Ground-state phase diagram of the lattice gas on the Shastry–Sutherland lattice

The infinite Shastry–Sutherland lattice has sites (1,−2), (−2,−1), (2,1), (−1,2), repeated with periods (6,0) and (0,6), with metric R² = x² + y². Each site has an occupation n = 0 or 1, and H = Σ V nᵢnⱼ + Σ Y nᵢnⱼnₖnₗ − Σ μ nᵢ, counting each pair once, with couplings labelled by symmetry class. Y acts on every image of the square (1,−2), (−2,−1), (2,1), (−1,2) (1/2 per site).

class | R² | example | pairs per site
1 | 8 | (4,−1) to (2,1) | 1/2
2 | 10 | (2,1) to (−1,2) | 2

Bound the ground-state energy per site, E₀, for all real V₁, V₂, Y and μ.

With spatial averages θ = ⟨n⟩, P = ⟨nᵢnⱼ⟩ and U = ⟨nᵢnⱼnₖnₗ⟩, the energy per site is E = −μθ + (1/2)V₁P₁ + 2V₂P₂ + (1/2)YU. An inequality that holds in every state of a small cluster can be averaged over all the cluster's symmetry images. That makes it a linear constraint on these moments in any configuration, periodic or not. Below, a, b, c, … are the values on a cluster's sites, in order, and brackets give the classes of their pairs.

On the pair a (4,−1), b (2,1) [in class 1], L₁ = ⟨b(1−a)⟩ = θ − P₁ ≥ 0.
On (2,1), (−1,2) [in class 2], L₂ = ⟨(1−a)(1−b)⟩ = 1 − 2θ + P₂ ≥ 0.
On the sites of L₁, L₃ = ⟨(1−a)(1−b)⟩ = 1 − 2θ + P₁ ≥ 0.
On the triangle a (2,1), b (−1,2), c (1,4) [bc in class 1; ab, ac in 2], the integer N = b+c−a has ⟨N⟩ = θ and ⟨N²⟩ = 3θ + 2P₁ − 4P₂, so N(N−1) ≥ 0 gives L₄ = θ + P₁ − 2P₂ ≥ 0.
On the sites of L₄, (a+b+c−1)(a+b+c−2) ≥ 0 gives L₅ = 1 − 3θ + P₁ + 2P₂ ≥ 0.
On the square a (1,−2), b (−2,−1), c (2,1), d (−1,2), add these lines, whose means follow the arrows:
  ab + ac + bd + cd → 4P₂
  −4abcd → −4U
Over 2⁴ states the least sum is 0, so L₆ = P₂ − U ≥ 0.
On the sites of L₆, add:
  2(a + b + c + d) → 8θ
  −3(ab + ac + bd + cd) → −12P₂
  4abcd → 4U
Over 2⁴ states the least sum is 0, so L₇ = 2θ − 3P₂ + U ≥ 0.
On a (1,−2), b (−2,−1), c (4,−1), d (2,1), e (−1,2), f (5,2), add:
  −a − 2(c + e + f) − 3d → −10θ
  2cd → 2P₁
  ac + ad + be + cf + de + df → 6P₂
  ef − bc → 0, in a further class 6, with R² = 36
  −abde → −U
Over 2⁶ states the least sum is −4, so L₈ = 4 − 10θ + 2P₁ + 6P₂ − U ≥ 0.
On a (1,−2), b (−2,−1), c (4,−1), d (2,1), e (−1,2), f (5,2), g (1,4), k (4,5), add:
  −(a + e + f + g) − 2(c + d) → −8θ
  cd + eg → 2P₁
  ac + ad + cf + de + df + dg → 6P₂
  −(abde + dfgk) → −2U
Over 2⁸ states the least sum is −3, so L₉ = 3 − 8θ + 2P₁ + 6P₂ − 2U ≥ 0.

These, with the obvious P₁ ≥ 0 and U ≥ 0, enclose a polytope with 12 vertices. As E is linear, its least value at a vertex bounds E₀ from below.

vertex | k with Lₖ = 0 | θ | P₁ | P₂ | U | E
I | 1, 2, 3, 4, 6, 7 | 1 | 1 | 1 | 1 | (V₁ + 4V₂ + Y − 2μ)/2
II | 2, 3, 7 | 3/4 | 1/2 | 1/2 | 0 | (V₁ + 4V₂ − 3μ)/4
III | 1, 2, 5, 6, 8, 9 | 1/2 | 1/2 | 0 | 0 | (V₁ − 2μ)/4
IV | 3, 4, 5 | 1/2 | 0 | 1/4 | 0 | (V₂ − μ)/2
V | 1, 4, 6, 7 | 0 | 0 | 0 | 0 | 0
VI | 1, 2, 7 | 3/4 | 3/4 | 1/2 | 0 | (3V₁ + 8V₂ − 6μ)/8
VII | 2, 3, 6, 8, 9 | 3/4 | 1/2 | 1/2 | 1/2 | (V₁ + 4V₂ + Y − 3μ)/4
VIII | 3, 4, 5, 6, 9 | 1/2 | 0 | 1/4 | 1/4 | (4V₂ + Y − 4μ)/8
IX | 2, 3, 5, 8 | 2/3 | 1/3 | 1/3 | 0 | (V₁ + 4V₂ − 4μ)/6
X | 5, 6 | 1/3 | 0 | 0 | 0 | −μ/3
XI | 3, 4, 7 | 3/5 | 1/5 | 2/5 | 0 | (V₁ + 8V₂ − 6μ)/10
XII | 3, 5, 8, 9 | 3/5 | 1/5 | 3/10 | 1/5 | (V₁ + 6V₂ + Y − 6μ)/10

Periodic structures realize these:
I: the full lattice.
II: vacancies only where x − y ≡ 2 mod 3 (4-site cell).
III: particles only where x ≡ 0 mod 2 (4-site cell).
IV: particles only where y ≡ 1 mod 3 (4-site cell).
V: the empty lattice.
VI: vacancies only where x + y ≡ 1, 5 mod 12 (8-site cell).
VII: vacancies only where x − y ≡ 1, 11 mod 12 (8-site cell).
VIII: particles only where 3x − y ≡ 1, 11 mod 12 (8-site cell).
IX: vacancies only where y ≡ 1, 5 mod 9 (12-site cell).
X: particles only where y ≡ 1, 5 mod 9 (12-site cell).
XI: vacancies only where 4x + 3y ≡ 1, 2, 7, 10, 14, 17, 22, 23 mod 30 (20-site cell).
XII: vacancies only where 2x − y ≡ 0, 1, 3, 4 mod 10 (20-site cell).

As all 12 are realized, the bound is always exact. A realized vertex is a ground state wherever no adjacent vertex (in brackets) is lower, for example:
X: 3V₁ ≥ 2μ (III), 3V₂ ≥ μ (IV), μ ≥ 0 (V), 12V₂ + 3Y ≥ 4μ (VIII).
XI: 4V₁ + 12V₂ + 5Y ≥ 4μ (I), 3V₁ + 4V₂ ≥ 3μ (II), μ ≥ V₁ + 3V₂ (IV), 6μ ≥ V₁ + 8V₂ (V).
XII: 3V₁ + 2μ ≥ 12V₂ + 2Y (III), 3V₁ + 8V₂ + 3Y ≥ 3μ (VII), Y + 4μ ≥ 4V₁ + 4V₂ (VIII), 2V₁ + 2V₂ ≥ 3Y + 2μ (IX).

The last table starts from the box in which each moment has its own range, and admits the Lₖ by cluster size. It counts the region's vertices and those that a structure realizes. The searches whose results were kept took 0.1 s, with candidate clusters and inequalities already listed.

inequalities | vertices | realized | relative volume
none | 16 | 2 | 87.6
up to 2 sites | 12 | 3 | 18.3
up to 3 sites | 12 | 6 | 4.87
up to 4 sites | 11 | 10 | 1.01
up to 6 sites | 12 | 11 | 1.002
up to 8 sites | 12 | 12 | 1.000